Density-matrix bounds for H₂NBr as the N–Br bond stretches, (6e, 6o)

The model geometry is Cs, with these bond lengths in Å: N–Br 1.89; each N–H 1.02. Angles: H1–N–H2 105°, H1–N–Br 104°. From there N–Br is set to r = 1.6, 1.89, 2.3, 2.7, 3.2, 3.8 and 4.7 Å, the pieces moving rigidly. At each point H is the Coulomb Hamiltonian of 6 electrons in the 6 natural orbitals of a ¹A′ CASSCF/def2-SVP solution, with 19 inner orbitals (14 a′, 5 a″) kept full. This finite model is defined by its integrals in double precision, and its lower bounds say nothing about the continuum.

Orbitals at 1.89 Å (Cs labels; main atomic weights):
1 (a′): σ(N–H); N 2p 56%, H 1s 33%
2 (a″): σ(N–H); N 2p 60%, H 1s 38%
3 (a′): σ(N–Br); Br 4p 49%, N 2p 48%
4 (a′): σ*(N–Br); Br 4p 46%, N 2p 39%
5 (a′): σ*(N–H); H 1s 52%, N 2p 19%, non-valence 13%
6 (a″): σ*(N–H); H 1s 58%, N 2p 33%

E(r) is H's lowest singlet eigenvalue, in millihartree (mEh) from −2627.625 hartree. The correlation energy will mean its depth below the restricted Hartree–Fock solution of H that is reached from Φ, the closed-shell determinant of these orbitals with most weight in that state. How do the lower bounds hold up along this path, and do MP2 or coupled cluster fall below them?

Energy bounds are rounded outwards (lower ones down, upper ones up), and MP2, CCSD and CCSD(T) energies towards E. The bounds' gaps, and the percentages that follow, come from the printed numbers.

⟨H⟩ is linear in the one- and two-electron density matrices (the moments), so its minimum under conditions that every state obeys is a lower bound, here certified in interval arithmetic. The minimizing moments are called the optimum. With annihilators a, occupations n = a†a and their total N, ⟨B†B⟩ ≥ 0 for any linear combination B of monomials aa (D), a†a† (Q) or a†a (G). For aaa (T1) or a†aa (T2), the three-electron terms cancel in ⟨B†B + BB†⟩ ≥ 0. The moments are spin-invariant, and obey the sum rules ⟨X(N − 6)⟩ = ⟨XS_z⟩ = 0 for X = 1 or a†a.

Full CI gives the trial state Ψ (¹A′), which is numerically exact, so the gaps below are the lower bounds' own slack.
r | natural occupations | weight of Φ | correlation energy | E ≤
1.6 Å | 1.98 1.98 1.98 0.02 0.02 0.02 | 0.97 | 73.5 | −22.325
1.89 Å | 1.98 1.98 1.96 0.04 0.02 0.02 | 0.96 | 82.7 | −82.736
2.3 Å | 1.98 1.98 1.85 0.15 0.02 0.02 | 0.90 | 103 | −62.201
2.7 Å | 1.98 1.98 1.62 0.38 0.02 0.02 | 0.79 | 137 | −35.459
3.2 Å | 1.98 1.98 1.32 0.68 0.02 0.02 | 0.64 | 185 | −20.072
3.8 Å | 1.98 1.98 1.12 0.88 0.02 0.02 | 0.55 | 227 | −15.053
4.7 Å | 1.98 1.98 1.02 0.98 0.02 0.02 | 0.50 | 258 | −13.417

Lower bounds, with each gap as a share of the correlation energy:
r | DQ | DQG | DQG+T1 | DQG+T1+T2
1.6 Å | −316 (400%) | −25.63 (4.5%) | −23.252 (1.3%) | −22.491 (0.23%)
1.89 Å | −398 (381%) | −86.92 (5.1%) | −84.022 (1.6%) | −82.957 (0.27%)
2.3 Å | −361 (290%) | −67.73 (5.4%) | −63.707 (1.5%) | −62.417 (0.21%)
2.7 Å | −329 (214%) | −41.29 (4.3%) | −36.641 (0.86%) | −35.626 (0.12%)
3.2 Å | −321 (163%) | −25.83 (3.1%) | −20.905 (0.45%) | −20.183 (0.060%)
3.8 Å | −324 (136%) | −20.76 (2.5%) | −15.646 (0.26%) | −15.134 (0.036%)
4.7 Å | −328 (122%) | −19.09 (2.2%) | −13.889 (0.18%) | −13.485 (0.026%)
mean seconds | 0.03 | 0.08 | 0.1 | 0.6

Next is the DQG optimum, uncertified. An eigenvalue is the least value of a condition's mean square over B with coefficients of norm 1 (– if above −10⁻⁵).
r | DQG gap | largest difference from Ψ's occupations | T1 eigenvalue | T2 eigenvalue | gap closed by T1
1.6 Å | 3.305 | 0.0022 | −0.0031 | −0.0040 | 72%
1.89 Å | 4.184 | 0.0033 | −0.0038 | −0.0052 | 69%
2.3 Å | 5.529 | 0.0060 | −0.0042 | −0.0069 | 73%
2.7 Å | 5.831 | 0.0041 | −0.0049 | −0.0082 | 80%
3.2 Å | 5.758 | 0.0044 | −0.0057 | −0.011 | 86%
3.8 Å | 5.707 | 0.0043 | −0.0065 | −0.013 | 90%
4.7 Å | 5.673 | 0.0042 | −0.0067 | −0.013 | 92%

At 1.89 Å, Ψ has the leading weights |222000⟩ 0.956, |220200⟩ 0.017, |112011⟩ 0.0073 (digits are occupations of that point's natural orbitals, in order). The DQG optimum violates T2, for example on orbitals 1, 2 [σ(N–H)] and 5, 6 [σ*(N–H)]. Take B₁ = a†₅↓a₅↑a₂↑ and B₂ = a†₆↓a₅↑a₁↑ (braces are anticommutators).
rounded mean of | Ψ | DQG
{B₁†, B₁} = n₂↑n₅↑(1−n₅↓) + (1−n₂↑)(1−n₅↑)n₅↓ = n₅↓ + n₂↑n₅↑ − n₂↑n₅↓ − n₅↑n₅↓ | 0.0071 | 0.0059
{B₂†, B₂} = n₁↑n₅↑(1−n₆↓) + (1−n₁↑)(1−n₅↑)n₆↓ | 0.0017 | −0.0004
{B₁†, B₂} = −[n₅↑ + (1−n₅↑)]a†₂↑a†₆↓a₅↓a₁↑ = −a†₂↑a†₆↓a₅↓a₁↑ | −0.0025 | −0.0029
The last column's −0.0004 for B₂ is already impossible, and the cross term makes it worse. For B = B₁ + 2B₂, ⟨B†B + BB†⟩ = 0.0059 − 4×0.0004 − 4×0.0029 = −0.0073, against 0.0039 in Ψ. Alone, this 2×2 block gives E ≥ −86.85, closing 1.7% of the gap.

That optimum also violates T1, for example on orbitals 2 [σ(N–H)] and 5, 6 [σ*(N–H)]. Take B₁ = a₅↓a₅↑a₂↑ and B₂ = a₆↓a₆↑a₂↑.
rounded mean of | Ψ | DQG
{B₁†, B₁} = n₂↑n₅↑n₅↓ + (1−n₂↑)(1−n₅↑)(1−n₅↓) = 1 − n₂↑ − n₅↑ − n₅↓ + n₂↑n₅↑ + n₂↑n₅↓ + n₅↑n₅↓ | 0.0113 | 0.0119
{B₂†, B₂} = n₂↑n₆↑n₆↓ + (1−n₂↑)(1−n₆↑)(1−n₆↓) | 0.0014 | −0.0001
{B₁†, B₂} = [n₂↑ + (1−n₂↑)]a†₅↑a†₅↓a₆↓a₆↑ = a†₅↑a†₅↓a₆↓a₆↑ | 0.0034 | 0.0040
The last column's −0.0001 for B₂ is already impossible, and the cross term makes it worse. For B = B₁ − 2B₂, ⟨B†B + BB†⟩ = 0.0119 − 4×0.0001 − 4×0.0040 = −0.0045, against 0.0033 in Ψ. Alone, this 2×2 block gives E ≥ −86.86, closing 1.4% of the gap.

At 2.7 Å, where the DQG gap is largest in mEh, Ψ has the leading weights |222000⟩ 0.791, |220200⟩ 0.184, |112011⟩ 0.0068. The DQG optimum violates T2, for example on orbitals 1 [σ(N–H)], 3 [σ(N–Br)], 4 [σ*(N–Br)] and 5 [σ*(N–H)]. Take B₁ = a†₃↓a₄↓a₁↑ and B₂ = a†₃↓a₅↓a₃↑.
rounded mean of | Ψ | DQG
{B₁†, B₁} = n₁↑(1−n₃↓)n₄↓ + (1−n₁↑)n₃↓(1−n₄↓) = n₃↓ − n₁↑n₃↓ + n₁↑n₄↓ − n₃↓n₄↓ | 0.1948 | 0.1929
{B₂†, B₂} = n₃↑(1−n₃↓)n₅↓ + (1−n₃↑)n₃↓(1−n₅↓) | 0.0020 | −0.0001
{B₁†, B₂} = [(1−n₃↓) + n₃↓]a†₁↑a†₄↓a₅↓a₃↑ = a†₁↑a†₄↓a₅↓a₃↑ | 0.0115 | 0.0221
The last column's −0.0001 for B₂ is already impossible, and the cross term makes it worse. For B = B₁ − 6B₂, ⟨B†B + BB†⟩ = 0.1929 − 36×0.0001 − 12×0.0221 = −0.0759, against 0.1288 in Ψ. Alone, this 2×2 block gives E ≥ −41.08, closing 3.6% of the gap.

That optimum also violates T1, for example on orbitals 1, 2 [σ(N–H)] and 5 [σ*(N–H)]. Take B₁ = a₅↑a₂↓a₂↑ and B₂ = a₅↑a₁↓a₁↑.
rounded mean of | Ψ | DQG
{B₁†, B₁} = n₂↑n₂↓n₅↑ + (1−n₂↑)(1−n₂↓)(1−n₅↑) = 1 − n₂↑ − n₂↓ − n₅↑ + n₂↑n₂↓ + n₂↑n₅↑ + n₂↓n₅↑ | 0.0114 | 0.0123
{B₂†, B₂} = n₁↑n₁↓n₅↑ + (1−n₁↑)(1−n₁↓)(1−n₅↑) | 0.0018 | 0.0000
{B₁†, B₂} = [n₅↑ + (1−n₅↑)]a†₂↑a†₂↓a₁↓a₁↑ = a†₂↑a†₂↓a₁↓a₁↑ | 0.0040 | 0.0055
In the last column B₂ has a mean square of about zero, which by Cauchy–Schwarz leaves no room for such a cross term. For B = B₁ − 2B₂, ⟨B†B + BB†⟩ = 0.0123 + 4×0.0000 − 4×0.0055 = −0.0097, against 0.0026 in Ψ. Alone, this 2×2 block gives E ≥ −41.11, closing 3.1% of the gap.

At 4.7 Å, Ψ has the leading weights |222000⟩ 0.498, |220200⟩ 0.478, |112011⟩ 0.0046. The DQG optimum violates T1, for example on orbitals 1 [σ(N–H)], 3 [σ(N–Br)], 4 [σ*(N–Br)] and 5 [σ*(N–H)]. Take B₁ = a₄↓a₄↑a₁↑ and B₂ = a₅↓a₄↑a₃↑.
rounded mean of | Ψ | DQG
{B₁†, B₁} = n₁↑n₄↑n₄↓ + (1−n₁↑)(1−n₄↑)(1−n₄↓) = 1 − n₁↑ − n₄↑ − n₄↓ + n₁↑n₄↑ + n₁↑n₄↓ + n₄↑n₄↓ | 0.4884 | 0.4887
{B₂†, B₂} = n₃↑n₄↑n₅↓ + (1−n₃↑)(1−n₄↑)(1−n₅↓) | 0.0017 | 0.0001
{B₁†, B₂} = [n₄↑ + (1−n₄↑)]a†₁↑a†₄↓a₅↓a₃↑ = a†₁↑a†₄↓a₅↓a₃↑ | −0.0198 | −0.0376
In the last column the cross term's size exceeds the Cauchy–Schwarz limit √(0.4887×0.0001) = 0.0070. For B = B₁ + 9B₂, ⟨B†B + BB†⟩ = 0.4887 + 81×0.0001 − 18×0.0376 = −0.1800, against 0.2697 in Ψ. Alone, this 2×2 block, the better of two tried, gives E ≥ −18.40, closing 12% of the gap.

MP2, CCSD (iterated from the CISD amplitudes) and CCSD(T) are floating-point values for the same H, on the restricted Hartree–Fock solution that Φ relaxes to. A value below a lower bound is marked with the first rung that shows it. Unmarked values lie above E.
r | HOMO–LUMO gap (hartree) | MP2 | CCSD | CCSD(T)
1.6 Å | 1.26 | −11.2 | −22.01 | −22.143
1.89 Å | 0.87 | −68.6 | −82.17 | −82.47
2.3 Å | 0.50 | −36.8 | −61.11 | −61.86
2.7 Å | 0.34 | 7.2 | −33.84 | −35.68 < DQG+T1+T2
3.2 Å | 0.24 | 39.5 | −18.60 | −23.1 < DQG+T1
3.8 Å | 0.17 | 41.0 | −14.41 | −22.6 < DQG
4.7 Å | 0.12 | 1.6 | −13.517 < DQG+T1+T2 | −24.2 < DQG
CCSD(T) is below this H's exact energy at 2.7 Å, 3.2 Å, 3.8 Å and 4.7 Å, at 4.7 Å by at least −13.485 − (−24.2) = 10.715 mEh (4.2% of the correlation energy). CCSD is below this H's exact energy at 4.7 Å, by at least −13.485 − (−13.517) = 0.032 mEh (0.012% of the correlation energy).

One point's lower bound and another's upper bound enclose E(4.7 Å) − E(1.89 Å), which the trial energies put at 69.319.
conditions | at least | at most | width over that
DQG | −19.09 − (−82.736) = 63.646 | −13.417 − (−86.92) = 73.503 | 14%
DQG+T1 | −13.889 − (−82.736) = 68.847 | −13.417 − (−84.022) = 70.605 | 2.5%
DQG+T1+T2 | −13.485 − (−82.736) = 69.251 | −13.417 − (−82.957) = 69.54 | 0.42%
DQG proves that 1.89 Å is the lowest of these points in this orbital space, whereas DQ cannot rule out 1.6 Å, 2.3 Å, 2.7 Å, 3.2 Å, 3.8 Å or 4.7 Å.